Density-matrix bounds for cyclotrisilane (Si₃H₆) as the Si1–H1 bond stretches, (8e, 8o)

The model geometry is D3h, with these bond lengths in Å: Si1–Si2, Si1–Si3, Si2–Si3 2.34; Si1–H1, Si1–H2, Si2–H3, Si2–H4, Si3–H5, Si3–H6 1.47. Angle: H1–Si1–Si2 122°. Dihedral: Si3–Si1–Si2–H3 about −111°. From there Si1–H1 is set to r = 1.2, 1.47, 1.8, 2.1, 2.5, 2.9 and 3.7 Å, the pieces moving rigidly. At each point H is the Coulomb Hamiltonian of 8 electrons in the 8 natural orbitals of a ¹A′ CASSCF/6-31G solution, with 20 inner orbitals (12 a′, 8 a″) kept full. This finite model is defined by its integrals in double precision, and its lower bounds say nothing about the continuum.

Orbitals at 1.47 Å (Cs labels; main atomic weights):
1 (a′): σ(Si–Si, Si–H); Si2/Si3 3p 24%, H3/H6 1s 21%, Si2/Si3 3s 17%
2 (a′): σ(Si1–H1); H1 1s 32%, Si1 3p 22%, H3/H6 1s 21%
3 (a″): σ(Si2–H3, Si3–H6); H3/H6 1s 53%, Si2/Si3 3p 35%
4 (a′): σ(Si2–Si3); Si2/Si3 3p 80%
5 (a″): σ*(Si2–Si3); Si2/Si3 3p 45%, Si2/Si3 3s 35%
6 (a′): σ*(Si–H); H3/H6 1s 35%, Si2/Si3 3p 24%, H1 1s 16%
7 (a′): σ*(Si1–H1); H1 1s 30%, Si1 3p 24%, Si1 3s 13%
8 (a″): σ*(Si–Si, Si–H); Si2/Si3 3p 65%, H3/H6 1s 30%

E(r) is H's lowest singlet eigenvalue, in millihartree (mEh) from −870.058 hartree. The correlation energy will mean its depth below the restricted Hartree–Fock solution of H that is reached from Φ, the closed-shell determinant of these orbitals with most weight in that state. How do the lower bounds hold up along this path, and do MP2 or coupled cluster fall below them?

Energy bounds are rounded outwards (lower ones down, upper ones up), and MP2, CCSD and CCSD(T) energies towards E. The bounds' gaps, and the percentages that follow, come from the printed numbers.

⟨H⟩ is linear in the one- and two-electron density matrices (the moments), so its minimum under conditions that every state obeys is a lower bound, here certified in interval arithmetic. The minimizing moments are called the optimum. With annihilators a, occupations n = a†a and their total N, ⟨B†B⟩ ≥ 0 for any linear combination B of monomials aa (D), a†a† (Q) or a†a (G). For aaa (T1) or a†aa (T2), the three-electron terms cancel in ⟨B†B + BB†⟩ ≥ 0. The moments are spin-invariant, and obey the sum rules ⟨X(N − 8)⟩ = ⟨XS_z⟩ = 0 for X = 1 or a†a.

Full CI gives the trial state Ψ (¹A′), which is numerically exact, so the gaps below are the lower bounds' own slack.
r | natural occupations | weight of Φ | correlation energy | E ≤
1.2 Å | 1.99 1.98 1.98 1.97 0.03 0.03 0.02 0.01 | 0.96 | 55.1 | −10.714
1.47 Å | 1.98 1.98 1.98 1.97 0.03 0.03 0.02 0.02 | 0.95 | 57.9 | −58.195
1.8 Å | 1.98 1.98 1.97 1.95 0.05 0.03 0.03 0.02 | 0.94 | 64.5 | −43.094
2.1 Å | 1.98 1.98 1.97 1.90 0.10 0.03 0.03 0.02 | 0.91 | 73.4 | −14.242
2.5 Å | 1.98 1.98 1.97 1.78 0.22 0.03 0.03 0.02 | 0.86 | 90.9 | 19.914
2.9 Å | 1.98 1.98 1.97 1.60 0.40 0.03 0.03 0.02 | 0.77 | 116 | 41.683
3.7 Å | 1.98 1.98 1.97 1.25 0.75 0.03 0.03 0.02 | 0.60 | 170 | 56.748

Lower bounds, with each gap as a share of the correlation energy:
r | DQ | DQG | DQG+T1 | DQG+T1+T2
1.2 Å | −55.5 (81%) | −13.33 (4.7%) | −11.138 (0.77%) | −10.730 (0.029%)
1.47 Å | −105.4 (82%) | −60.97 (4.8%) | −58.678 (0.83%) | −58.214 (0.033%)
1.8 Å | −95.5 (81%) | −46.16 (4.8%) | −43.673 (0.90%) | −43.120 (0.040%)
2.1 Å | −116.4 (139%) | −17.66 (4.7%) | −14.925 (0.93%) | −14.275 (0.045%)
2.5 Å | −143.3 (180%) | 16.01 (4.3%) | 19.091 (0.91%) | 19.868 (0.051%)
2.9 Å | −143.8 (160%) | 37.42 (3.7%) | 40.749 (0.81%) | 41.626 (0.049%)
3.7 Å | −124.1 (106%) | 52.28 (2.6%) | 55.756 (0.58%) | 56.681 (0.039%)
mean seconds | 0.1 | 0.2 | 0.5 | 4.3

Next is the DQG optimum, uncertified. An eigenvalue is the least value of a condition's mean square over B with coefficients of norm 1 (– if above −10⁻⁵).
r | DQG gap | largest difference from Ψ's occupations | T1 eigenvalue | T2 eigenvalue | gap closed by T1
1.2 Å | 2.616 | 0.0026 | −0.0034 | −0.0054 | 84%
1.47 Å | 2.775 | 0.0027 | −0.0037 | −0.0063 | 83%
1.8 Å | 3.066 | 0.0033 | −0.0045 | −0.0094 | 81%
2.1 Å | 3.418 | 0.0037 | −0.0056 | −0.011 | 80%
2.5 Å | 3.904 | 0.0042 | −0.0062 | −0.0095 | 79%
2.9 Å | 4.263 | 0.0046 | −0.0063 | −0.011 | 78%
3.7 Å | 4.468 | 0.0048 | −0.0072 | −0.013 | 78%

At 1.47 Å, Ψ has the leading weights |22220000⟩ 0.951, |22202000⟩ 0.0066, |11220110⟩ 0.0040 (digits are occupations of that point's natural orbitals, in order). The DQG optimum violates T1, for example on orbitals 1 [σ(Si–Si, Si–H)], 2 [σ(Si1–H1)], 3 [σ(Si2–H3, Si3–H6)], 5 [σ*(Si2–Si3)], 7 [σ*(Si1–H1)] and 8 [σ*(Si–Si, Si–H)]. Take B₁ = a₅↓a₃↑a₂↑, B₂ = a₈↓a₃↑a₂↑ and B₃ = a₇↓a₂↑a₁↑ (braces are anticommutators).
rounded mean of | Ψ | DQG
{B₁†, B₁} = n₂↑n₃↑n₅↓ + (1−n₂↑)(1−n₃↑)(1−n₅↓) = 1 − n₂↑ − n₃↑ − n₅↓ + n₂↑n₃↑ + n₂↑n₅↓ + n₃↑n₅↓ | 0.0124 | 0.0095
{B₂†, B₂} = n₂↑n₃↑n₈↓ + (1−n₂↑)(1−n₃↑)(1−n₈↓) | 0.0046 | 0.0038
{B₃†, B₃} = n₁↑n₂↑n₇↓ + (1−n₁↑)(1−n₂↑)(1−n₇↓) | 0.0025 | 0.0014
{B₁†, B₂} = [n₂↑n₃↑ − (1−n₂↑)(1−n₃↑)]a†₅↓a₈↓ = −(1 − n₂↑ − n₃↑)a†₅↓a₈↓ | −0.0038 | −0.0044
{B₁†, B₃} = −[n₂↑ + (1−n₂↑)]a†₃↑a†₅↓a₇↓a₁↑ = −a†₃↑a†₅↓a₇↓a₁↑ | 0.0016 | 0.0028
{B₂†, B₃} = −[n₂↑ + (1−n₂↑)]a†₃↑a†₈↓a₇↓a₁↑ = −a†₃↑a†₈↓a₇↓a₁↑ | 0.0012 | 0.0010
For B = B₁ + B₂ − 2B₃, the last column gives ⟨B†B + BB†⟩ = 0.0095 + 0.0038 + 4×0.0014 − 2×0.0044 − 4×0.0028 − 4×0.0010 = −0.0051, against 0.0082 in Ψ. Alone, this 3×3 block gains next to nothing.

That optimum also violates T2, for example on orbitals 4 [σ(Si2–Si3)], 5 [σ*(Si2–Si3)] and 8 [σ*(Si–Si, Si–H)]. Take B₁ = a†₅↓a₈↑a₄↑ and B₂ = a†₅↓a₅↑a₄↑.
rounded mean of | Ψ | DQG
{B₁†, B₁} = n₄↑(1−n₅↓)n₈↑ + (1−n₄↑)n₅↓(1−n₈↑) = n₅↓ − n₄↑n₅↓ + n₄↑n₈↑ − n₅↓n₈↑ | 0.0123 | 0.0106
{B₂†, B₂} = n₄↑n₅↑(1−n₅↓) + (1−n₄↑)(1−n₅↑)n₅↓ | 0.0053 | 0.0033
{B₁†, B₂} = [n₄↑(1−n₅↓) − (1−n₄↑)n₅↓]a†₈↑a₅↑ = (n₄↑ − n₅↓)a†₈↑a₅↑ | 0.0073 | 0.0066
In the last column the cross term's size exceeds the Cauchy–Schwarz limit √(0.0106×0.0033) = 0.0059. For B = B₁ − 2B₂, ⟨B†B + BB†⟩ = 0.0106 + 4×0.0033 − 4×0.0066 = −0.0026, against 0.0043 in Ψ. Alone, this 2×2 block gains next to nothing.

At 3.7 Å, where the DQG gap is largest in mEh, Ψ has the leading weights |22220000⟩ 0.602, |22202000⟩ 0.360, |22020200⟩ 0.0032. The DQG optimum violates T1, for example on orbitals 1 [σ(Si–Si, Si–H)], 2 [σ(Si2–H3, Si3–H6)], 3 [σ(Si2–Si3)], 6 [σ*(Si2–Si3)] and 7 [σ*(Si2–H3, Si3–H6)]. Take B₁ = a₇↑a₃↑a₂↑ and B₂ = a₆↑a₃↑a₁↑.
rounded mean of | Ψ | DQG
{B₁†, B₁} = n₂↑n₃↑n₇↑ + (1−n₂↑)(1−n₃↑)(1−n₇↑) = 1 − n₂↑ − n₃↑ − n₇↑ + n₂↑n₃↑ + n₂↑n₇↑ + n₃↑n₇↑ | 0.0040 | 0.0043
{B₂†, B₂} = n₁↑n₃↑n₆↑ + (1−n₁↑)(1−n₃↑)(1−n₆↑) | 0.0032 | 0.0010
{B₁†, B₂} = [n₃↑ + (1−n₃↑)]a†₂↑a†₇↑a₆↑a₁↑ = a†₂↑a†₇↑a₆↑a₁↑ | −0.0033 | −0.0035
In the last column the cross term's size exceeds the Cauchy–Schwarz limit √(0.0043×0.0010) = 0.0021. For B = B₁ + B₂, ⟨B†B + BB†⟩ = 0.0043 + 0.0010 − 2×0.0035 = −0.0017, against 0.0006 in Ψ. Alone, this 2×2 block gives E ≥ 52.33, closing 1.1% of the gap.

That optimum also violates T2, for example on orbitals 1 [σ(Si–Si, Si–H)], 4 [σ(Si1–H1)], 5 [σ*(Si1–H1)] and 7 [σ*(Si2–H3, Si3–H6)]. Take B₁ = a†₄↓a₇↑a₅↓ and B₂ = a†₄↓a₄↑a₁↓.
rounded mean of | Ψ | DQG
{B₁†, B₁} = (1−n₄↓)n₅↓n₇↑ + n₄↓(1−n₅↓)(1−n₇↑) = n₄↓ − n₄↓n₅↓ − n₄↓n₇↑ + n₅↓n₇↑ | 0.6221 | 0.6255
{B₂†, B₂} = n₁↓n₄↑(1−n₄↓) + (1−n₁↓)(1−n₄↑)n₄↓ | 0.0006 | 0.0001
{B₁†, B₂} = [(1−n₄↓) + n₄↓]a†₅↓a†₇↑a₄↑a₁↓ = a†₅↓a†₇↑a₄↑a₁↓ | −0.0033 | −0.0325
In the last column the cross term's size exceeds the Cauchy–Schwarz limit √(0.6255×0.0001) = 0.0079. For B = B₁ + 12B₂, ⟨B†B + BB†⟩ = 0.6255 + 144×0.0001 − 24×0.0325 = −0.1401, against 0.6293 in Ψ. Alone, this 2×2 block gains next to nothing.

MP2, CCSD (iterated from the CISD amplitudes) and CCSD(T) are floating-point values for the same H, on the restricted Hartree–Fock solution that Φ relaxes to. A ? means that the printed bounds do not decide. Unmarked values lie above E.
r | HOMO–LUMO gap (hartree) | MP2 | CCSD | CCSD(T)
1.2 Å | 0.62 | 8.4 | −10.626 | −10.684
1.47 Å | 0.63 | −37.5 | −58.097 | −58.161
1.8 Å | 0.62 | −18.7 | −42.972 | −43.051
2.1 Å | 0.52 | 15.4 | −14.075 | −14.181
2.5 Å | 0.40 | 60.0 | 20.18 | 20.009
2.9 Å | 0.31 | 95.8 | 42.13 | 41.806
3.7 Å | 0.20 | 132.2 | 57.55 | 56.737 ?
None of the values shown falls below a lower bound.

One point's lower bound and another's upper bound enclose E(3.7 Å) − E(1.47 Å), which the trial energies put at 114.943.
conditions | at least | at most | width over that
DQG | 52.28 − (−58.195) = 110.475 | 56.748 − (−60.97) = 117.718 | 6.3%
DQG+T1 | 55.756 − (−58.195) = 113.951 | 56.748 − (−58.678) = 115.426 | 1.3%
DQG+T1+T2 | 56.681 − (−58.195) = 114.876 | 56.748 − (−58.214) = 114.962 | 0.075%
DQG proves that 1.47 Å is the lowest of these points in this orbital space, whereas DQ cannot rule out 1.8 Å, 2.1 Å, 2.5 Å, 2.9 Å or 3.7 Å.